Two electrons around a nucleus of mass 0.2: for which nuclear charges is there provably no bound state?

Electrons 1 and 2 move around a nucleus of mass 0.2, particle 3, whose charge Z > 0 need not be whole. Masses are in units of the electron's. The distances of 1 and 2 from the nucleus are a and b, and from each other u. ∇ acts on the coordinates of all three, each scaled by the square root of its mass, and the centre of mass is at rest. E is the bottom of the spectrum. In units of 1/Z bohr and Z² hartree, with λ = 1/Z,
  H = −∇²/2 + V, with V = −1/a − 1/b + λ/u.
With electron 2 in its lowest orbital and electron 1 far away, the energy is E₀ = −1/12, so E ≤ E₀. The task is to prove that E = E₀, so that nothing lies below this threshold, for as small a λ as possible, and without a basis set. A bisection with variational calculations finds E < E₀ up to λ = 1.12 (computed), so no proof can reach that.

The configurations are |a − b| ≤ u ≤ a + b. The cosines of the triangle's angles at 1, 2 and 3 are c₁ = (a² + u² − b²)/(2au), c₂ = (b² + u² − a²)/(2bu) and c = (a² + b² − u²)/(2ab). If E < E₀, the lowest state is unique and has no nodes, so it is a function of a, b and u that is symmetric in a and b. With Δ = ∇²,
  |∇a|² = 6, |∇b|² = 6, |∇u|² = 2, ∇a·∇b = 5c, ∇a·∇u = c₁, ∇b·∇u = c₂, Δa = 12/a, Δb = 12/b, Δu = 4/u.

The local energy of φ = exp(−S₀ − S) is
  W = Hφ/φ = V + Δ(S₀ + S)/2 − |∇(S₀ + S)|²/2.
For any state ψ of this form, integration by parts gives ⟨ψ|H − W|ψ⟩ = ∫|∇ψ − ψ∇φ/φ|²/2 ≥ 0, so E ≥ inf W (Barta's inequality), and φ need not be normalizable. Here S must be finite inside the region. It may have cusps, but no kink across a surface, which would add a delta function to W. There is nothing to spare far away, so as a → ∞, φ must decay in b exactly as the orbital does, as exp(−b/6). So fix S₀ = ab/(6(a + b)), which does that for either electron, and allow only terms in S that do not disturb it. Write
  u(W − E₀) = M + λ,
where M does not depend on λ. Then E = E₀ whenever λ ≥ −inf M. M is concave in the coefficients of S, so optimizing them is a convex problem with one constraint for each configuration, and only a few constraints are active. Adding a multiple of f to S changes M at the rate u(Δf/2 − ∇(S₀ + S)·∇f). It can raise the best bound by at most its coefficient times the sum of these rates, weighted by the active constraints' Lagrange multipliers. Limits are for ε → 0⁺. Where M diverges, the constraint is that its leading coefficient is not negative, and the rates are those of that coefficient. The rates use the printed coefficients. Multipliers and optimized values are only computed. The multipliers add up to 1, apart from those where M diverges, and negligible ones are left out. “Proved” means that M ≥ the bound, with its denominators cleared, was verified rigorously for all configurations by Bernstein subdivision. Proved bounds on M are rounded down, and the final limit on Z is rounded to the safe side.

With S = 0,
  M = −u/a − u/b + u/12 + u(6a⁴ + 5a³b + 5ab³ − 5abu² + 6b⁴)/(6ab(a + b)³) − u(6a⁴ + 5a³b + 5ab³ − 5abu² + 6b⁴)/(72(a + b)⁴).
Start with S = α ln(10 + a + b).
With α = 0.6, M ≥ −2.91 is proved, which covers λ ≥ 2.91.
At the optimum, the active constraint is:
  (1) a = 1/ε + 3.3, b = 3.3, u = 1/ε (particle 1 far away, in line on the same side of 3): M → −α/66 − 2.9, multiplier 1

Each new term comes from a scan of simple ones, whose constants, like that in the starting S, are sized from a computed bound state of a related system. Every candidate in turn is added, with all the coefficients roughly optimized, and one is picked by how much it narrows the gap to λ = 1.12, with a penalty for a long Δf. The other candidates shown are sampled afterwards, favouring those that gain, but leaving out any that beat it or nearly tie. Pairs of the candidates shown are tried too, though some may be skipped. A pair is kept only if it looks clearly better than those tried that include the term picked and have no tiny coefficient. The search also tries dropping a term that it added earlier, or changing any constant in it. These tries are reported only when they are adopted.

Round 1. About 70 candidates are tried for a term βf, including these:
  f = (a − b)²/(10 + u)², Δf = 24(a − b)/(a(10 + u)²) − 24(a − b)/(b(10 + u)²) + 4(6 − 5c)/(10 + u)² − 8(a − b)²/(u(10 + u)³) + 8(a − b)(c₂ − c₁)/(10 + u)³ + 12(a − b)²/(10 + u)⁴.
  f = u²/(20 + a + b)², Δf = 12/(20 + a + b)² − 24u²/(a(20 + a + b)³) − 24u²/(b(20 + a + b)³) − 8u(c₁ + c₂)/(20 + a + b)³ + 12u²(6 + 5c)/(20 + a + b)⁴.
  f = u²/(5 + a + b)², Δf = 12/(5 + a + b)² − 24u²/(a(5 + a + b)³) − 24u²/(b(5 + a + b)³) − 8u(c₁ + c₂)/(5 + a + b)³ + 12u²(6 + 5c)/(5 + a + b)⁴.
  f = u/(50 + a + b)², Δf = 4/(u(50 + a + b)²) − 4(c₁ + c₂)/(50 + a + b)³ − 24u/(a(50 + a + b)³) − 24u/(b(50 + a + b)³) + 12u(6 + 5c)/(50 + a + b)⁴.
With all the coefficients optimized again:
  f | rate at (1) | best β | bound
  (a − b)²/(10 + u)² | −3.6 | −0.52 | −2.01
  u²/(20 + a + b)² | 0.36 | 1.1 | −2.57
  u²/(5 + a + b)² | 0.36 | 1.8 | −2.33
  u/(50 + a + b)² | 0 | no gain (meaning under about 1% of what is left to gain)
Keep (a − b)²/(10 + u)², so that S = α ln(10 + a + b) + β(a − b)²/(10 + u)².
With β = −0.5 and α = 1.2, M ≥ −2.06 is proved, which covers λ ≥ 2.06.
At the optimum, the active constraints are:
  (1) a = 1/ε + 6.4, b = 6.4, u = 1/ε + 6 (particle 1 far away, 86° apart as seen from 3): M → −11α/96 − 28/15, multiplier 0.78
  (2) a = 4.75, b = 4.75, u = 9.5 (in line on opposite sides of 3): M = −38α²/1521 + 2363α/2028 + 836β/1521 − 3619/1152, multiplier 0.11
  (3) a = 1/ε + 6.4, b = 6.4, u = 1/ε + 4.1 (particle 1 far away, 69° apart as seen from 3): M → −139α/384 − 19β/32 − 28/15, multiplier 0.11
Constraint (2) lies on a = 0.5u, b = 0.5u, where
  M = −47/12 + 47u/576 + 24α/(10 + u) − αu/(12(10 + u)) − (α² + α − 22β)u/(10 + u)².

Round 2. About 70 candidates are tried for a term γf, including these:
  f = a²b²/(20 + a + b)³, Δf = 36a²/(20 + a + b)³ + 36b²/(20 + a + b)³ + 40abc/(20 + a + b)³ − 12a²b(9 + 5c)/(20 + a + b)⁴ − 12ab²(9 + 5c)/(20 + a + b)⁴ + 24a²b²(6 + 5c)/(20 + a + b)⁵.
  f = ab/(5 + a + b)², Δf = 12a/(b(5 + a + b)²) + 12b/(a(5 + a + b)²) + 10c/(5 + a + b)² − 4a(12 + 5c)/(5 + a + b)³ − 4b(12 + 5c)/(5 + a + b)³ + 12ab(6 + 5c)/(5 + a + b)⁴.
  f = u/(5 + a + b)², Δf = 4/(u(5 + a + b)²) − 4(c₁ + c₂)/(5 + a + b)³ − 24u/(a(5 + a + b)³) − 24u/(b(5 + a + b)³) + 12u(6 + 5c)/(5 + a + b)⁴.
  f = u/(20 + a + b)², Δf = 4/(u(20 + a + b)²) − 4(c₁ + c₂)/(20 + a + b)³ − 24u/(a(20 + a + b)³) − 24u/(b(20 + a + b)³) + 12u(6 + 5c)/(20 + a + b)⁴.
  f = ab(a² + b² − u²)/(5 + a + b)³.
  f = ln(500 + a² + b²), Δf = 4(9000 + 7a² + 7b² + 5u²)/(500 + a² + b²)².
With all the coefficients optimized again:
  f | rates at (1), (2), (3) | weighted sum | best γ | bound
  a²b²/(20 + a + b)³ | 5.2, 0.059, 5.2 | 4.6 | 0.073 | −1.87
  ab/(5 + a + b)² | −0.063, −0.084, −0.063 | −0.065 | −5.0 | −2.00
  u/(5 + a + b)² | 0, −0.14, 0 | −0.015 | −1.2 | −2.00
  u/(20 + a + b)² | 0, −0.017, 0 | −0.0019 | −10 | −2.00
  ab(a² + b² − u²)/(5 + a + b)³ | −0.1, 3.0, −0.58 | 0.19 | no gain
  ln(500 + a² + b²) | −0.10, 0.59, −0.60 | −0.079 | −0.30 | −2.00
Keep a²b²/(20 + a + b)³, so that S = α ln(10 + a + b) + β(a − b)²/(10 + u)² + γa²b²/(20 + a + b)³.
With γ = 0.07, β = −0.6 and α = 1.4, M ≥ −1.91 is proved, which covers λ ≥ 1.91.
At the optimum, the active constraints are:
  (1) a = 5.1, b = 5.1, u = 10.2 (in line on opposite sides of 3): multiplier 0.42
  (2) a = 1/ε + 9.2, b = 9.2, u = 1/ε + 3.3 (particle 1 far away, 50° apart as seen from 3): M → −487α/552 − 27β/46 − 2γ/5 − 14/15, multiplier 0.31
  (3) a = 1/ε + 8.9, b = 8.9, u = 1/ε + 2.7 (particle 1 far away, 46° apart as seen from 3): M → −242α/267 − 66β/89 + γ/5 − 31/30, multiplier 0.15
  (4) a = 240.9, b = 7.9, u = 240.8 (88° apart as seen from 3): multiplier 0.12

Round 3. About 60 candidates are tried for a term δf, including these:
  f = ab/(5 + a + b)².
  f = u/(20 + a + b), Δf = 4/(u(20 + a + b)) − 2(c₁ + c₂)/(20 + a + b)² − 12u/(a(20 + a + b)²) − 12u/(b(20 + a + b)²) + 4u(6 + 5c)/(20 + a + b)³.
  f = ab/((50 + a + b)(a + b)).
  f = ab/((20 + a + b)(a + b)).
  f = ab(a² + b² − u²)/(5 + a + b)⁴.
  f = ab(a² + b² − u²)/(20 + a + b)³.
With all the coefficients optimized again:
  f | rates at (1), (2), (3), (4) | weighted sum | best δ | bound
  ab/(5 + a + b)² | −0.092, −0.35, −0.33, −0.26 | −0.23 | −3.9 | −1.48
  u/(20 + a + b) | −0.27, 0.99, 1.0, 0.25 | 0.37 | 1.4 | −1.67
  ab/((50 + a + b)(a + b)) | −0.018, −0.35, −0.33, −0.22 | −0.19 | −3.3 | −1.63
  ab/((20 + a + b)(a + b)) | −0.067, −0.35, −0.33, −0.25 | −0.22 | −4.7 | −1.50
  ab(a² + b² − u²)/(5 + a + b)⁴ | 0.26, 0, 0, −0.0014 | 0.11 | 2.2 | −1.75
  ab(a² + b² − u²)/(20 + a + b)³ | 0.30, −8.2, −8.1, −0.011 | −3.6 | −0.015 | −1.84
Keep ab/(5 + a + b)², so that S = α ln(10 + a + b) + β(a − b)²/(10 + u)² + γa²b²/(20 + a + b)³ + δab/(5 + a + b)².
With δ = −4, γ = 0.16, β = −1.1 and α = 2.5, M ≥ −1.5 is proved, which covers λ ≥ 1.5.
At the optimum, the active constraints are:
  (1) a = 35.3, b = 5.8, u = 34.9 (81° apart as seen from 3): multiplier 0.96
  (2) a = 1/ε + 18, b = 18, u = 1/ε + 36 (particle 1 far away, in line on opposite sides of 3): M → α/6 + 10β/3 − 18γ − 2δ/3 + 2, multiplier 0.04
  (3) a = 10.7 + ε, b = ε, u = 10.7 (particle 2 at 3, in line on the same side of 3): εM → 214α/69 − 45796β/14283 + 68694δ/24649, multiplier 0.04

Round 4. About 60 candidates are tried for a term ηf, including these:
  f = ln(100 + a² + b²), Δf = 4(1800 + 7a² + 7b² + 5u²)/(100 + a² + b²)².
  f = ln(200 + (a − b)²), Δf = 24(a − b)/(a(200 + (a − b)²)) − 24(a − b)/(b(200 + (a − b)²)) + 4(6 − 5c)/(200 + (a − b)²) + 8(5c − 6)(a − b)²/(200 + (a − b)²)².
  f = (a − b)²/(3 + u)², Δf = 24(a − b)/(a(3 + u)²) − 24(a − b)/(b(3 + u)²) + 4(6 − 5c)/(3 + u)² − 8(a − b)²/(u(3 + u)³) + 8(a − b)(c₂ − c₁)/(3 + u)³ + 12(a − b)²/(3 + u)⁴.
  f = 1/(10 + a + b + u), Δf = −12/(a(10 + a + b + u)²) − 12/(b(10 + a + b + u)²) − 4/(u(10 + a + b + u)²) + 4(7 + 5c + c₁ + c₂)/(10 + a + b + u)³.
  f = 1/(10 + u), Δf = 4/(10 + u)³ − 4/(u(10 + u)²).
  f = a²b²/(a + b)³, Δf = 36a²/(a + b)³ + 36b²/(a + b)³ + 40abc/(a + b)³ − 12a²b(9 + 5c)/(a + b)⁴ − 12ab²(9 + 5c)/(a + b)⁴ + 24a²b²(6 + 5c)/(a + b)⁵.
One more from the sample is left out, because its weighted sum of rates is unreliable.
With all the coefficients optimized again:
  f | rates at (1), (2), (3) | weighted sum | best η | bound
  ln(100 + a² + b²) | −0.21, 1.7, 0 | −0.13 | −0.46 | −1.44
  ln(200 + (a − b)²) | −0.53, 3, −4.4 | −0.56 | −0.14 | −1.41
  (a − b)²/(3 + u)² | 0.045, 3.3, −7.3 | −0.12 | −0.23 | −1.46
  1/(10 + a + b + u) | 0.0015, 0, −0.065 | −0.0012 | −13 | −1.47
  1/(10 + u) | 0.0010, 0, 0 | 0.00096 | 38 | −1.46
  a²b²/(a + b)³ | 1.3, −18, 0 | 0.53 | 0.094 | −1.45
Keep ln(200 + (a − b)²), so that S = α ln(10 + a + b) + β(a − b)²/(10 + u)² + γa²b²/(20 + a + b)³ + δab/(5 + a + b)² + η ln(200 + (a − b)²).
With η = −0.15, δ = −3.5, γ = 0.16, β = −0.75 and α = 2.2, M ≥ −1.42 is proved, which covers λ ≥ 1.42.
At the optimum, the active constraints are:
  (1) a = 44.2, b = 5.4, u = 43.6 (80° apart as seen from 3): multiplier 0.503
  (2) a = 9.9, b = 9.7, u = 14.4 (95° apart as seen from 3): multiplier 0.49
  (3) a = 1/ε + 50, b = 50, u = 1/ε (particle 1 far away, in line on the same side of 3): M → −257α/150 − 0.24β − 82γ − 0.88δ + 7η/75 + 38/3, multiplier 0.007
  (4) a = 9.7 + ε, b = ε, u = 9.7 (particle 2 at 3, in line on the same side of 3): the coefficient of 1/ε in M, multiplier 0.029

Round 5. About 45 candidates are tried for a term ζf, including these:
  f = ln(200 + a² + b²), Δf = 4(3600 + 7a² + 7b² + 5u²)/(200 + a² + b²)².
  f = (a² + b² − u²)/(20 + a + b)².
  f = (a² + b² − u²)/(5 + a + b)², Δf = 60/(5 + a + b)² − 24(a² + b² − u²)/(a(5 + a + b)³) − 24(a² + b² − u²)/(b(5 + a + b)³) − 8a(6 + 5c)/(5 + a + b)³ − 8b(6 + 5c)/(5 + a + b)³ + 8u(c₁ + c₂)/(5 + a + b)³ + 12(6 + 5c)(a² + b² − u²)/(5 + a + b)⁴.
  f = u²/(5 + a + b)².
  f = 1/(30 + a + b + u), Δf = −12/(a(30 + a + b + u)²) − 12/(b(30 + a + b + u)²) − 4/(u(30 + a + b + u)²) + 4(7 + 5c + c₁ + c₂)/(30 + a + b + u)³.
  f = 1/(100 + a + b + u), Δf = −12/(a(100 + a + b + u)²) − 12/(b(100 + a + b + u)²) − 4/(u(100 + a + b + u)²) + 4(7 + 5c + c₁ + c₂)/(100 + a + b + u)³.
With all the coefficients optimized again:
  f | rates at (1), (2), (3), (4) | weighted sum | best ζ | bound
  ln(200 + a² + b²) | −0.16, 0.25, −1.7, 0 | 0.030 | 0.23 | −1.405
  (a² + b² − u²)/(20 + a + b)² | −0.14, 0.015, −2, 0 | −0.077 | −0.51 | −1.386
  (a² + b² − u²)/(5 + a + b)² | −0.30, −0.10, −2, 0 | −0.21 | −0.39 | −1.349
  u²/(5 + a + b)² | 0.38, 0.22, 3.8, −3.4 | 0.23 | 0.40 | −1.361
  1/(30 + a + b + u) | 0.00038, 0.00088, 0, −0.024 | −0.000074 | no gain
  1/(100 + a + b + u) | 0.000092, 0.000096, 0, −0.0041 | −0.000026 | no gain
Keep (a² + b² − u²)/(5 + a + b)², so that S = α ln(10 + a + b) + β(a − b)²/(10 + u)² + γa²b²/(20 + a + b)³ + δab/(5 + a + b)² + η ln(200 + (a − b)²) + ζ(a² + b² − u²)/(5 + a + b)².
With ζ = −0.4, η = −0.16, δ = −4, γ = 0.16, β = −0.6 and α = 2.8, M ≥ −1.37 is proved, which covers λ ≥ 1.37.
At the optimum, the active constraints are:
  (1) a = 10.7463, b = 10.7, u = 15.4 (92° apart as seen from 3): multiplier 0.476
  (2) a = 58.7, b = 6.4, u = 55.4 (56° apart as seen from 3): multiplier 0.36
  (3) a = 39, b = 3, u = 42 (in line on opposite sides of 3): multiplier 0.16
  (4) a = 1/ε + 100, b = 100, u = 1/ε (particle 1 far away, in line on the same side of 3): M → −133α/75 − 0.12β − 182γ − 0.94δ − 2ζ + 16η/75 + 88/3, multiplier 0.004

Round 6. About 40 candidates are tried for a term κf, including these:
  f = ab(a² + b² − u²)/(5 + a + b)⁴.
  f = ab(a² + b² − u²)/(20 + a + b)⁴.
  f = ln(50 + (a − b)²), Δf = 24(a − b)/(a(50 + (a − b)²)) − 24(a − b)/(b(50 + (a − b)²)) + 4(6 − 5c)/(50 + (a − b)²) + 8(5c − 6)(a − b)²/(50 + (a − b)²)².
  f = ab(a² + b² − u²)/(5 + a + b)³.
  f = 1/(10 + u).
With all the coefficients optimized again:
  f | rates at (1), (2), (3), (4) | weighted sum | best κ | bound
  ab(a² + b² − u²)/(5 + a + b)⁴ | −0.015, −0.039, −0.070, 0 | −0.032 | −0.51 | −1.339
  ab(a² + b² − u²)/(20 + a + b)⁴ | 0.0045, −0.014, −0.027, 0 | −0.0072 | −3.0 | −1.339
  ln(50 + (a − b)²) | 3.8, −0.91, −1.2, 0.21 | 1.3 | 0.026 | −1.334
  ab(a² + b² − u²)/(5 + a + b)³ | 0.37, −1.8, −3.9, −380 | −2.6 | no gain
  1/(10 + u) | 0.0034, −0.00037, 0.0035, 0 | 0.0020 | 37 | −1.310
Keep 1/(10 + u), so that S = α ln(10 + a + b) + β(a − b)²/(10 + u)² + γa²b²/(20 + a + b)³ + δab/(5 + a + b)² + η ln(200 + (a − b)²) + ζ(a² + b² − u²)/(5 + a + b)² + κ/(10 + u).
With κ = 40, ζ = −0.4, η = −0.2, δ = −3.8, γ = 0.166, β = −0.56 and α = 2.63, M ≥ −1.318 is proved, which covers λ ≥ 1.318.
At the optimum, the active constraints are:
  (1) a = 10.4, b = 10.4, u = 14 (85° apart as seen from 3): multiplier 0.4496
  (2) a = 52.5, b = 6.7, u = 48 (45° apart as seen from 3): multiplier 0.35
  (3) a = 57.75, b = 3.35, u = 61.1 (in line on opposite sides of 3): multiplier 0.18
  (4) a = 9, b = 9, u = 18 (in line on opposite sides of 3): multiplier 0.02
  (5) a = 1/ε + 150, b = 150, u = 1/ε + 300 (particle 1 far away, in line on opposite sides of 3): M → −19α/150 + 3.92β − 282γ − 0.96δ + 2ζ + 269η/75 + 46, multiplier 0.0004
  (6) a = 1/ε² + 0.5/ε, b = 0.5/ε, u = 1/ε² + 1/ε (both far away, in line on opposite sides of 3): εM → 1/6 − γ, multiplier 0.72

Round 7. About 40 candidates are tried for a term νf, including these:
  f = a²b²/(20 + a + b)⁴, Δf = 36a²/(20 + a + b)⁴ + 36b²/(20 + a + b)⁴ + 40abc/(20 + a + b)⁴ − 16a²b(9 + 5c)/(20 + a + b)⁵ − 16ab²(9 + 5c)/(20 + a + b)⁵ + 40a²b²(6 + 5c)/(20 + a + b)⁶.
  f = 1/(30 + u), Δf = 4/(30 + u)³ − 4/(u(30 + u)²).
  f = ab/(20 + a + b)², Δf = 12a/(b(20 + a + b)²) + 12b/(a(20 + a + b)²) + 10c/(20 + a + b)² − 4a(12 + 5c)/(20 + a + b)³ − 4b(12 + 5c)/(20 + a + b)³ + 12ab(6 + 5c)/(20 + a + b)⁴.
  f = (a² + b² − u²)/(5 + a + b)³, Δf = 60/(5 + a + b)³ − 36(a² + b² − u²)/(a(5 + a + b)⁴) − 36(a² + b² − u²)/(b(5 + a + b)⁴) − 12a(6 + 5c)/(5 + a + b)⁴ − 12b(6 + 5c)/(5 + a + b)⁴ + 12u(c₁ + c₂)/(5 + a + b)⁴ + 24(6 + 5c)(a² + b² − u²)/(5 + a + b)⁵.
  f = ln(50 + a + b), Δf = 12/(a(50 + a + b)) + 12/(b(50 + a + b)) − 2(6 + 5c)/(50 + a + b)².
  f = u/(5 + a + b)².
  f = ln(10 + u), Δf = 4/(u(10 + u)) − 2/(10 + u)².
With all the coefficients optimized again:
  f | rates at (1), (2), (3), (4), (5), (6) | weighted sum | best ν | bound
  a²b²/(20 + a + b)⁴ | −0.0032, 0.0028, 0.045, 0.00036, 0, 0 | 0.0076 | 4.0 | −1.293
  1/(30 + u) | −0.00042, −0.00071, 0.0014, 0.00065, 0, 0 | −0.00017 | −84 | −1.303
  ab/(20 + a + b)² | −0.037, −0.092, 0.34, −0.00023, −0.96, 0 | 0.012 | no gain
  (a² + b² − u²)/(5 + a + b)³ | −0.017, −0.015, 0.036, 0.087, 0, 0 | −0.0047 | −1.3 | −1.307
  ln(50 + a + b) | −0.051, −0.34, 0.93, 0.31, −0.13, 0 | 0.032 | 0.22 | −1.306
  u/(5 + a + b)² | 0.021, 0.021, −0.046, −0.063, 0, 0 | 0.0073 | 0.58 | −1.308
  ln(10 + u) | 0.036, 0.081, −0.15, −0.050, −0.17, 0 | 0.016 | 0.81 | −1.305
Keep a²b²/(20 + a + b)⁴, so that S = α ln(10 + a + b) + β(a − b)²/(10 + u)² + γa²b²/(20 + a + b)³ + δab/(5 + a + b)² + η ln(200 + (a − b)²) + ζ(a² + b² − u²)/(5 + a + b)² + κ/(10 + u) + νa²b²/(20 + a + b)⁴.
With ν = 4, κ = 30, ζ = −0.4, η = −0.15, δ = −3.85, γ = 0.16, β = −0.63 and α = 2.61, M ≥ −1.3 is proved, which covers λ ≥ 1.3.

In all, S = 2.61 ln(10 + a + b) − 0.63(a − b)²/(10 + u)² + 0.16a²b²/(20 + a + b)³ − 3.85ab/(5 + a + b)² − 0.15 ln(200 + (a − b)²) − 0.4(a² + b² − u²)/(5 + a + b)² + 30/(10 + u) + 4a²b²/(20 + a + b)⁴
proves that no such state lies below the threshold if Z ≤ 0.769.